Which solvable potential comes closest to a sum of two powers?

In the continuum in three dimensions, H = −∇² + V(r) (ħ = 1, mass ½), with V(r) = r^(3/2) + 4√r. With n radial nodes, bound the levels (n = 0, ℓ = 0), (n = 0, ℓ = 1), (n = 1, ℓ = 0) and (n = 1, ℓ = 1) by pointwise comparison with solvable potentials. Errors, in brackets, are relative to the kinetic energy.

Bounds are rounded outwards (lower ones down, upper ones up). Errors and the gap come from the printed numbers.

Let U be V plus the centrifugal term. If U − W ≥ c everywhere, min–max puts each level above c plus W's level, and U − W ≤ c puts it below. Each c is proved in interval arithmetic, for rounded parameters. Only some of the forms tried are listed. On each side the last is the best, leaving aside any that barely improves on a simpler one. Errors are measured from the middle of the node count's interval.

For n = 0, ℓ = 0, U = r^(3/2) + 4√r, and a validated node count gives 6.860 < E < 6.861, with a kinetic energy near 1.82.
- The Coulomb form, W = s(s − 1)/r² − b/r, has the level −b²/(2n + 2s)². With s = 1 and b = 2.42: W = −2.42/r and U − W ≥ 7.315, tightest at r ≈ 0.82. Adding −(2.42/2)² ≈ −1.464 gives E ≥ 5.85 (56%).
- The Pöschl–Teller form, W = α²s(s − 1)/sinh²(αr) − α²b(b + 1) sech²(αr), has the level −α²(b − s − 2n)² if b > s + 2n. With α = 0.6, s = 0.93 and b = 4.18: W = −0.023436/sinh²(0.6r) − 7.794864 sech²(0.6r) and U − W ≥ 10.544, tightest at r ≈ 0.40 and 1.4. Adding −(0.6·3.25)² ≈ −3.803 gives E ≥ 6.74 (6.6%).
- From below, the search found no gain from moving s away from 1 in the Coulomb form.
- The oscillator form, W = s(s − 1)/r² + b²r², has the level b(4n + 2s + 1). With s = 1 and b = 1.27: W = 1.6129r² and U − W ≤ 3.399, tightest at r ≈ 1.1. Adding 1.27·3 ≈ 3.810 gives E ≤ 7.21 (19%).
- The trigonometric Rosen–Morse form, W = s(s − 1)α²/sin²(αr) − bα cot(αr), has the level −b²/(2n + 2s)² + α²(n + s)² inside a wall at π/α. With α = 1.1, s = 1.36 and b = 2.72: W = 0.592416/sin²(1.1r) − 2.992 cot(1.1r) and U − W ≤ 5.904, tightest at r ≈ 0.46 and 1.5. Adding 1.496² − (2.72/2.72)² ≈ 1.238 gives E ≤ 7.15 (16%).
- From above, the search found no gain from moving s away from 1 in the oscillator form.
The gap is 23%. This is how far the two best curves lie from U:
r | 0.26 | 0.55 | 0.97 | 1.5 | 2.1
probability inside r | 2% | 15% | 50% | 85% | 98%
Pöschl–Teller, below | 0.192 | 0.042 | 0.066 | 0.010 | 0.454
trigonometric Rosen–Morse, above | 1.000 | 0.034 | 0.132 | 0.002 | 0.877

For n = 0, ℓ = 1, U = r^(3/2) + 4√r + 2/r², and a validated node count gives 9.2402 < E < 9.2403, with a kinetic energy near 2.59.
- Coulomb, with s = 2 and b = 6: W = 2/r² − 6/r and U − W ≥ 10.657, tightest at r ≈ 1.3. Adding −(6/4)² ≈ −2.250 gives E ≥ 8.40 (32%).
- Pöschl–Teller, with α = 0.36, s = 1.88 and b = 9.28: W = 0.21441024/sinh²(0.36r) − 12.36363264 sech²(0.36r) and U − W ≥ 16.293, tightest at r ≈ 0.84 and 1.9. Adding −(0.36·7.4)² ≈ −7.0969 gives E ≥ 9.196 (1.7%).
- Oscillator, with s = 2 and b = 1.07: W = 2/r² + 1.1449r² and U − W ≤ 4.161, tightest at r ≈ 1.5. Adding 1.07·5 ≈ 5.350 gives E ≤ 9.52 (11%).
- Trigonometric Rosen–Morse, with α = 0.74, s = 2.54 and b = 6.08: W = 2.14199216/sin²(0.74r) − 4.4992 cot(0.74r) and U − W ≤ 7.2357, tightest at r ≈ 0.85 and 2.0. Adding 1.8796² − (6.08/5.08)² ≈ 2.1004 gives E ≤ 9.337 (3.7%).

For n = 1, ℓ = 0, U = r^(3/2) + 4√r, and a validated node count gives 10.914 < E < 10.915, with a kinetic energy near 3.21.
- Pöschl–Teller, with α = 0.39, s = 0.92 and b = 8.76: W = −0.01119456/sinh²(0.39r) − 13.00418496 sech²(0.39r) and U − W ≥ 15.923, tightest at r ≈ 0.38 and 2.3. Adding −(0.39·5.84)² ≈ −5.187 gives E ≥ 10.73 (5.7%).
- Oscillator, with s = 1 and b = 0.955: W = 0.912025r² and U − W ≤ 4.842, tightest at r ≈ 1.9. Adding 0.955·7 ≈ 6.685 gives E ≤ 11.53 (19%).
- Trigonometric Rosen–Morse, with α = 0.81, s = 1.55 and b = 4.38: W = 0.55932525/sin²(0.81r) − 3.5478 cot(0.81r) and U − W ≤ 7.883, tightest at r ≈ 0.45 and 2.4. Adding 2.0655² − (4.38/5.1)² ≈ 3.529 gives E ≤ 11.42 (16%).

For n = 1, ℓ = 1, U = r^(3/2) + 4√r + 2/r², and a validated node count gives 12.8047 < E < 12.8048, with a kinetic energy near 3.87.
- Coulomb, with s = 2 and b = 10.4: W = 2/r² − 10.4/r and U − W ≥ 13.548, tightest at r ≈ 1.7. Adding −(10.4/6)² ≈ −3.004 gives E ≥ 10.54 (59%).
- Pöschl–Teller, with α = 0.27, s = 1.86 and b = 15.2: W = 0.11661084/sinh²(0.27r) − 17.950896 sech²(0.27r) and U − W ≥ 22.0921, tightest at r ≈ 0.79 and 2.8. Adding −(0.27·11.34)² ≈ −9.3746 gives E ≥ 12.717 (2.3%).
- Oscillator, with s = 2 and b = 0.895: W = 2/r² + 0.801025r² and U − W ≤ 5.32, tightest at r ≈ 2.2. Adding 0.895·9 ≈ 8.055 gives E ≤ 13.38 (15%).
- Trigonometric Rosen–Morse, with α = 0.61, s = 2.76 and b = 8.59: W = 1.80751296/sin²(0.61r) − 5.2399 cot(0.61r) and U − W ≤ 9.069, tightest at r ≈ 0.81 and 2.8. Adding 2.2936² − (8.59/7.52)² ≈ 3.956 gives E ≤ 13.03 (5.8%).

By these comparisons, the step from (n = 0, ℓ = 1) up to (n = 1, ℓ = 0) is between 1.39 and 2.23, which proves their order.